19 spin-polarized electrons on Haldane's sphere at 2l = 36 with V₁ repulsion

N = 19 spin-polarized electrons share the 37 orbitals of one Landau level on a sphere, a finite shell with l = 18. That is the value 2l = 2 N − 2 of the composite-fermion liquid ν = 1/2 state. With n_m the number of pairs of angular momentum 2l − m (m odd), and Haldane's pseudopotentials V_m as coefficients,
H = n₁.
Bound the ground-state energy E.

Bounds are rounded outwards (lower ones down, upper ones up), and the certificate's constant down. Gaps come from the printed numbers, and the shares of the excess are rounded to sum to 100%.

The 18 numbers n_m ≥ 0 sum to 171. Spread evenly over the pair states they give 18.23, the mean energy of all 1.8×10¹⁰ states. The occupations 1000011111100000001111111100000011110 of the L_z orbitals give E ≤ 12.04. An unrestricted determinant (0.5 s) gives E ≤ 11.23. Gaps to the best upper bound are given as shares of the 7.00 gained below that mean.

Minimizing ⟨H⟩ over mean n_m, under conditions that every state obeys, bounds E from below. The rank-k density multipole has the square G_k = 19 + 2 Σ R_k(m) n_m ≥ 0, where the 6j symbol in R_k(m) = 37(−1)^m{18 18 36−m; 18 18 k} makes it a polynomial in x = (36 − m)(37 − m)/684 − 1: R₁ = x, R₂ = (684 x² + x − 228)/455. The 18 holes form h_m = n_m − (1/37) w_m ≥ 0 pairs in a channel of w_m states, so n₁ ≥ 71/37, n₃ ≥ 67/37, n₅ ≥ 63/37 and so on.
The G_k with k ≤ 5 leave the bound at the trivial 0.
With G₁, …, G₆ alone, the minimum 0.78 has n₁ ≈ 0.785, n₃ ≈ 48.75, n₉ ≈ 15.32, n₁₁ ≈ 49.42, n₂₁ ≈ 40.41, n₂₃ ≈ 7.44 and n₃₅ ≈ 8.87, where R₆ ≈ −0.426, 0.018, −0.231, −0.307, 0.049, −0.227, 0.939 and G₁ = G₂ = G₃ = G₄ = G₅ = G₆ = 0. Dually, with rounded multipliers, every V_m ≥ 0.1733 + 0.5063 R₁ + 0.7224 R₂ + 0.7506 R₃ + 0.5971 R₄ + 0.3488 R₅ + 0.1135 R₆, and Σ R_k n_m ≥ −9.5, so E ≥ 171·0.1733 − 9.5·3.0387 ≥ 0.76.
Each row gives the bound, and the multipole that its minimum violates most, both from unrounded n_m.
conditions | E ≥ | gap | worst multipole | time
G_k, k ≤ 5 | 0.00 | 160% | G₆ = −39 | 3 ms
G_k, k ≤ 6 | 0.78 | 149% | G₁₅ = −39 | 5 ms
G_k, k ≤ 8 | 0.78 | 149% | G₁₅ = −39 | 5 ms
G_k, k ≤ 10 | 0.78 | 149% | G₁₅ = −39 | 7 ms
G_k, k ≤ 12 | 0.78 | 149% | G₁₅ = −39 | 20 ms
G_k, k ≤ 16 | 2.52 | 124% | G₁₇ = −15 | 40 ms
G_k, k ≤ 20 | 2.83 | 120% | G₂₆ = −2.5 | 40 ms
G_k, k ≤ 28 | 2.85 | 120% | G₂₉ = −0.34 | 70 ms
G_k, k ≤ 36 | 2.85 | 120% | all ≥ 0 | 0.1 s
all G_k, holes | 2.87 | 119% | all ≥ 0 | 0.2 s

A rounded certificate for the full linear program subtracts
0.2544 G₁ + 0.313 G₂ + 0.2713 G₃ + 0.1739 G₄ + 0.0731 G₅ + 0.0107 G₆ + 0.0079 G₁₁ + 0.0368 G₁₂ + 0.0889 G₁₃ + 0.1196 G₁₄ + 0.1207 G₁₅ + 0.0874 G₁₆ + 0.0359 G₁₇ + 0.0059 G₂₆ + 0.0183 h₁₉ + 0.001 h₃₁ + 0.0195 h₃₅
from H, leaving the constant −30.37132 and pair energies ≥ 0.19428. So E ≥ 171·0.19428 − 30.37132 ≥ 2.85. The best trial state's excess of 8.38 over that sits, by unrounded values, in G₃ (15%), G₄ (15%), G₁₄ (11%), G₂ (10%), G₁₅ (10%) and G₁₃ (9%), with the other 30% in smaller terms. The unrounded certificate, which isn't printed, proves the stronger 2.87.

For cubic O, O†O + OO† has no three-body part, so it constrains the n_m too. Its positivity for O = a†a†a† (T1: 49 blocks up to 6×6, 0.2 s) gives 5.41 (gap 83%). Adding O = a†a†a (T2: 53 blocks up to 18×18, 0.4 s) gives 7.45 (gap 54%). In all, 7.45 ≤ E ≤ 11.23, with the lower bound from the run with T2, whose own certificate isn't printed.

The mean n_m for m ≤ 19 at each optimum, and the structure factor from all the unrounded n_m (uncertified):
m | x | spread evenly | linear program | + T1, T2 | best trial
1 | 0.84 | 18.23 | 2.87 | 7.46 | 11.22
3 | 0.64 | 17.20 | 39.16 | 27.94 | 21.94
5 | 0.45 | 16.18 | 11.58 | 16.11 | 17.56
7 | 0.27 | 15.15 | 2.87 | 10.35 | 12.37
9 | 0.11 | 14.12 | 17.58 | 13.03 | 12.99
11 | −0.05 | 13.09 | 14.19 | 16.66 | 14.90
13 | −0.19 | 12.07 | 23.08 | 14.34 | 14.51
15 | −0.32 | 11.04 | 8.36 | 11.77 | 12.06
17 | −0.44 | 10.01 | 10.87 | 8.83 | 9.33
19 | −0.55 | 8.99 | 0.95 | 7.83 | 7.72
G_k/19 for k = 1, …, 12, linear program: 0, 0, 0, 0, 0, 0, 2.84, 2.39, 1.09, 1.20, 0, 0.
+ T1, T2: 0.00, 0.04, 0.10, 0.19, 0.33, 0.64, 1.75, 1.50, 0.95, 0.68, 0.51, 0.39.
Best trial: 0.05, 0.14, 0.25, 0.37, 0.48, 0.59, 1.40, 0.94, 0.68, 0.64, 0.57, 0.51.

Adding ⟨H⟩ ≤ 11.23 and extremizing each quantity proves that every ground state has 16.58 ≤ ⟨n₃⟩ ≤ 28.92, 2.47 ≤ ⟨G₇⟩ ≤ 45.35 and G₁ ≤ 16.5. As L(L + 1) = 342 G₁, its angular momentum is L ≤ 74, out of a possible 171.